The Hartree–Fock weight in H₂AlSH, from energy moments

H₂AlSH has a symmetric H₂Al–S unit in the yz plane, with z pointing from Al to S, and H′ turned about z by τ from the +y side. It has Al–H = 1.58 Å, Al–S = 2.20 Å, S–H′ = 1.35 Å, ∠HAlS = 118°, ∠AlSH′ = 95° and τ = 0°. Ĥ is the Coulomb Hamiltonian of 8 electrons (24 more are frozen) in 8 orbitals: 11a′² 12a′² 13a′² 3a″² of Hartree–Fock (RHF) in cc-pVDZ, and the lowest 4 of the 5 virtual combinations closest to the STO-3G space. Its rounded integrals define a finite-basis problem, not the continuum one. Energies are in mEh, with totals counted from E(RHF) = −641.228 Eh. The Fock levels are 11a′ −529 (47% on S), 12a′ −442 (63% on H), 13a′ −420 (63% on S), 3a″ −383 (94% on S), 4a″ 189 (94% on Al), 14a′ 304 (55% on Al), 15a′ 402 (47% on H′) and 16a′ 465 (71% on Al). Percentages are uncertified weights of orbitals on sets of like atoms and, below, of vectors in excitations i → a of the RHF determinant (only the largest are listed).

ψ is the lowest of 924 ¹A′ states (in Cs), with energy E₀. Bound w = |⟨Φ|ψ⟩|², for the RHF determinant Φ, from its Lanczos coefficients a_k (diagonal) and b_k, which encode its energy moments, and a sharp floor under the second level. Bounds are rounded outwards. Widths are taken from the printed bounds; other table entries, intermediate steps and diagnostics use unrounded values.

As exceptions, (V/D)², the share of the variance and the share of the slack come from the printed numbers.

The second ¹A′ level (89% 3a″ → 4a″), rounded down, is β = 307. A verified Cholesky factorization of Ĥ − β plus a rank-one term proves that only ψ lies below it (this step needs the whole matrix, and is not timed below). So w is Φ's whole weight below 307. These are the heaviest excitations in ψ, each with the norm V and mean energy D of its part of ĤΦ, and the first-order weight (V/D)² (all uncertified):
excitation | coupling V | energy D | (V/D)² | weight in ψ
11a′² → 15a′² | 69 | 1403 | 0.0024 | 0.0025
13a′ 3a″ → 4a″ 14a′ | 40 | 999 | 0.0016 | 0.0019
12a′² → 14a′² | 44 | 1073 | 0.0017 | 0.0017
13a′² → 14a′² | 43 | 1037 | 0.0017 | 0.0016
12a′² → 14a′ 16a′ | 33 | 1232 | 0.00072 | 0.0011

Their V² make up 51% of the variance, b₁² = 148.89². With a₁ = 0, Cantelli's inequality gives w ≥ 307²/(307² + 148.89²) ≈ 0.809. Next, a₂ = 1240.48, so the Ritz values are 620.24 ∓ √(620.24² + 148.89²) = −17.62 and 1258.10. As E₀ is below the first, averaging (Ĥ − 1258.10)² in Φ gives w ≤ (148.89² + 1258.10²)/1275.72² ≈ 0.987 (Gauss). For the other side, the pivots of the Lanczos matrix minus β start from d₁ = −307, with d₂ = 1240.48 − 307 + 148.89²/307 = 1005.7. Closing the chain with a* = β + b₂²/d₂ = 307 + 338.41²/1005.7 = 420.9 makes β an eigenvalue, with the levels −22.1, 307 and 1376.4 (Gauss–Radau) and the lowest eigenvector (1, −0.1483, 0.1133). No spectrum with these moments has less weight below β (Chebyshev–Markov–Stieltjes), so w ≥ 1/(1 + 0.1483² + 0.1133²) ≈ 0.966.

Repeating this for 9 steps (5 ms to find a_k and b_k), the lowest levels also enclose E₀ (Lehmann, Ritz). The last column uses the uncertified w = 0.98234:
k | a_k | b_k | d_k | a* | E₀ ≥ | E₀ ≤ | w ≥ | w ≤ | width/(1 − w)
1 | 0 | 149 | −307 | 235 | −72.3 | 0 | 0.809 | 1 | 11
2 | 1240 | 338 | 1006 | 421 | −22.1 | −17.6 | 0.966 | 0.987 | 1.2
3 | 1714 | 803 | 1293 | 805 | −19.46 | −18.58 | 0.9791 | 0.9841 | 0.28
4 | 2055 | 1041 | 1249 | 1174 | −19.07 | −18.80 | 0.9814 | 0.9833 | 0.11
5 | 2560 | 1429 | 1387 | 1780 | −18.99 | −18.88 | 0.98205 | 0.98292 | 0.049
6 | 3019 | 1557 | 1239 | 2265 | −18.967 | −18.920 | 0.98221 | 0.98266 | 0.025
7 | 3623 | 1503 | 1358 | 1969 | −18.959 | −18.940 | 0.98228 | 0.98249 | 0.012
8 | 3299 | 1319 | 1330 | 1616 | −18.9548 | −18.9484 | 0.982324 | 0.982404 | 0.0045
9 | 2571 | 1256 | 955 | 1958 | −18.9539 | −18.9514 | 0.982335 | 0.982368 | 0.0019

At k = 3, 65% of the slack is in the lower bound, whose spectrum puts 0.0071 at 307. The true second level has 0.0014, and the heaviest excited levels have 0.0014 at 308 (89% 3a″ → 4a″), 0.0014 at 909 (29% 13a′ 3a″ → 4a″ 14a′) and 0.0026 at 1022 (17% 13a′² → 14a′²), uncertified. Lowering β to 144 or 46 would leave w ≥ 0.968 or 0.907. Knowing E₀ = −18.95 would give Eckart's w ≥ 307/325.95 ≈ 0.941, and Gordon's w ≤ 1/(1 + (18.95/148.89)²) ≈ 0.985, and then [0.9801, 0.9830] at k = 2, [0.98194, 0.98260] at k = 3 and [0.98224, 0.98245] at k = 4.

Varying Al–S, with new orbitals each time:
Al–S | b₁ | a₂ | b₂ | β | w ≥ (Cantelli) | w at k = 2 | w later | heaviest excitation
1.90 Å | 144 | 1315 | 345 | 364 | 0.865 | [0.975, 0.989] | [0.9837, 0.9869] at k = 3 | 0.14% 12a′ 3a″ → 4a″ 16a′
2.20 Å | 149 | 1240 | 338 | 307 | 0.809 | [0.966, 0.987] | [0.9791, 0.9841] at k = 3 | 0.25% 11a′² → 15a′²
2.60 Å | 165 | 1122 | 332 | 245 | 0.687 | [0.941, 0.980] | [0.9702, 0.9742] at k = 4 | 0.69% 13a′² → 14a′²
3.00 Å | 169 | 1056 | 359 | 201 | 0.586 | [0.909, 0.977] | [0.9588, 0.9634] at k = 5 | 1.7% 13a′² → 14a′²
3.50 Å | 170 | 1015 | 385 | 153 | 0.448 | [0.856, 0.975] | [0.9375, 0.9407] at k = 7 | 3.4% 13a′² → 14a′²